The four lowest ⁴P° levels of Si¹¹⁺, by Lehmann's method

Si¹¹⁺ has three electrons around a clamped point nucleus of charge Z = 14. In the continuum, H = Σᵢ(pᵢ²/2 − 14/rᵢ) + Σᵢ<ⱼ 1/rᵢⱼ hartree. The sector ⁴P° has spin 3/2, L = 1 and odd parity, with multiplets at E₁ ≤ E₂ ≤ …. Enclose E₁, E₂, E₃ and E₄.

Bounds and ranges are rounded outwards (lower ends down, upper ends up), with c and η rounded up. Gaps and the last table's ranges come from the printed numbers.

For a large nuclear charge Z, first-order perturbation theory gives:
order as Z → ∞ | configuration | energy | at Z = 14
1 | 1s2s2p | −(3/4)Z² + 0.5465Z | −139.35
2 | 96.3% 1s2s3p, 2.5% 1s2p3d and 1.2% 1s2p3s | −(49/72)Z² + 0.3772Z | −128.11
3 | 96.9% 1s2p3s, 2.4% 1s2p3d and 0.7% 1s2s3p | −(49/72)Z² + 0.4026Z | −127.75
4 | 95.1% 1s2p3d, 3.0% 1s2s3p and 1.9% 1s2p3s | −(49/72)Z² + 0.4449Z | −127.16
5 | 98.4% 1s2s4p, 1.0% 1s2p4d and 0.6% 1s2p4s | −(21/32)Z² + 0.2999Z | −124.43

Lehmann's method needs a proved count of the ⁴P° levels below some ρ. Bazley's inequality 1/r₁₂ ≥ P(P r₁₂ P)⁻¹P gives solvable Hamiltonians below H, where P projects on pairs from a set of hydrogenic and compact Slater-type orbitals. All omitted orbitals of each l are lowered to the first of them (marked ≥) and feel no repulsion, so the lowest state that uses one is infinitely degenerate, and caps every bound.
orbitals | states | cap (core + omitted orbitals) | E₁ ≥ | E₂ ≥ | E₃ ≥ | E₄ ≥ | E₅ ≥
no repulsion | – | – | −147 | −133.389 | −133.389 | −133.389 | −128.625
1s–4s, 2p–4p, 3d–4d | 66 | ³S + ≥5p at −124.079 | −140.253 | −128.775 | −128.460 | −127.963 | −124.988
1s–5s, 2p–5p, 3d–4d + 5 compact | 414 | ³P° + ≥5d at −123.367 | −139.660 | −128.343 | −128.009 | −127.602 | −124.622
1s–5s, 2p–5p, 3d–4d + 25 compact | 4464 | ³P° + ≥5d at −123.340 | −139.604 | −128.297 | −127.952 | −127.450 | −124.568
1s–8s, 2p–8p, 3d–4d + 25 compact | 6885 | ³P° + ≥5d at −123.340 | −139.604 | −128.297 | −127.952 | −127.450 | −124.567

From above, 600 Gaussians exp(−Σ aᵢⱼ rᵢ·rⱼ) times one component of a vector u, with u linear in the rᵢ, projected on ⁴P°, give E₁ ≤ −139.593730, E₂ ≤ −128.29099, E₃ ≤ −127.94458 and E₄ ≤ −127.4366. E₁ and E₂ are at least 11 apart; E₂ and E₃ are at least 0.33 apart; E₃ and E₄ are at least 0.49 apart; E₄ and E₅ are at least 2.8 apart. So exactly four levels lie below ρ = −124.567.

If (H − x)(H − ρ)/(H + c) is negative on a j-dimensional trial space, with H + c > 0, at least j levels lie between x and ρ. For normalized Ritz vectors ψᵢ with values Uᵢ, the inverse is needed only on Rᵢ = (H − Uᵢ)ψᵢ, and only from above (Goerisch). Split H into kinetic and potential energy, T + V. In this sector H ≥ −139.604, so a dilation gives 0.75T + V ≥ −139.604/0.75. Hence H + c ≥ 0.25(T + 40) for c = 196.2 ≥ 0.25 × 40 + 139.604/0.75. Heat kernels then give a matrix η ≥ ⟨Rᵢ,(T + 40)⁻¹Rⱼ⟩. As (ρ + c)/0.25 ≤ 287, level i loses about 287ηᵢᵢ/(ρ − Uᵢ) while that is well below the spacings. Otherwise a higher vector's loss can drag down the levels beneath it. The proved bounds solve the whole 4×4 problem, in ball arithmetic.
25 Gaussians (2.6 s): U = −139.399, −128.076, −127.640, −124.301. The last isn't below ρ, so this count gives no lower bound.
80 Gaussians (7.4 s):
  U₁ = −139.572, ‖R₁‖² = 1860, η₁₁ = 0.0186, proved E₁ ≥ −139.932
  U₂ = −128.263, ‖R₂‖² = 1610, η₂₂ = 0.0244, proved E₂ ≥ −132.19
  U₃ = −127.919, ‖R₃‖² = 1940, η₃₃ = 0.0222, proved E₃ ≥ −130.04
  U₄ = −127.380, ‖R₄‖² = 2680, η₄₄ = 0.0492, proved E₄ ≥ −129.67
250 Gaussians (47 s):
  U₁ = −139.5931, ‖R₁‖² = 423, loss ≈ 287 × 6.80×10⁻⁴/15.0 = 0.013, proved E₁ ≥ −139.6061
  U₂ = −128.2901, ‖R₂‖² = 470, loss ≈ 287 × 8.74×10⁻⁴/3.72 = 0.067, proved E₂ ≥ −128.3579
  U₃ = −127.9437, ‖R₃‖² = 450, loss ≈ 287 × 8.62×10⁻⁴/3.38 = 0.073, proved E₃ ≥ −128.0187
  U₄ = −127.434, ‖R₄‖² = 450, loss ≈ 287 × 0.00222/2.87 = 0.22, proved E₄ ≥ −127.653
600 Gaussians (260 s):
  U₁ = −139.593730, ‖R₁‖² = 89.4, loss ≈ 287 × 4.13×10⁻⁵/15.0 = 7.9×10⁻⁴, proved E₁ ≥ −139.594518
  U₂ = −128.29099, ‖R₂‖² = 139, loss ≈ 287 × 6.03×10⁻⁵/3.72 = 0.0047, proved E₂ ≥ −128.29564
  U₃ = −127.94458, ‖R₃‖² = 136, loss ≈ 287 × 6.19×10⁻⁵/3.38 = 0.0053, proved E₃ ≥ −127.94985
  U₄ = −127.4366, ‖R₄‖² = 202, loss ≈ 287 × 1.96×10⁻⁴/2.87 = 0.020, proved E₄ ≥ −127.4562

Lower bounds with 600 Gaussians, and gaps relative to binding energies of about 19.7, 8.37, 8.03 and 7.52:
method | E₁ | E₂ | E₃ | E₄
comparison Hamiltonian | −139.604 (0.052%) | −128.297 (0.072%) | −127.952 (0.092%) | −127.450 (0.18%)
Lehmann without the weight 1/(H + c) | −198.1 (297%) | −168.0 (474%) | −165.6 (469%) | −145.5 (240%)
one vector, ρ = the next comparison level | −139.594719 (0.0050%) | −128.3393 (0.58%) | −127.9789 (0.43%) | −127.4563 (0.26%)
one vector, ρ = the bound just proved for the level above | −139.594723 (0.0050%) | −128.3436 (0.63%) | −127.9794 (0.43%) | −127.4563 (0.26%)
all four vectors together | −139.594518 (0.0040%) | −128.29564 (0.056%) | −127.94985 (0.066%) | −127.4562 (0.26%)
For E₁, moving ρ from −128.297 to −124.567 by including the higher vectors narrows the gap by a factor of 1.3.

The ⁴P° continuum starts at the lowest ³S level of Si¹²⁺, which a separate calculation puts in [−119.91680, −119.91677]. The best enclosures follow, with each binding energy also written as 72/ν². The last two columns are the trial states', and uncertified.
i | Eᵢ | Eᵢ − E₁ | binding | ν | ⟨Σrᵢ⟩ | repulsion
1 | [−139.594518, −139.593730] | 0 | [19.67693, 19.67775] | [1.912839, 1.912880] | 0.950 | 7.159
2 | [−128.29564, −128.29099] | [11.2980, 11.3036] | [8.3741, 8.3789] | [2.93138, 2.93223] | 1.55 | 4.913
3 | [−127.94985, −127.94458] | [11.6438, 11.6500] | [8.0277, 8.0331] | [2.9938, 2.9949] | 1.54 | 5.251
4 | [−127.450, −127.4366] | [12.143, 12.158] | [7.519, 7.534] | [3.0913, 3.0945] | 1.36 | 5.672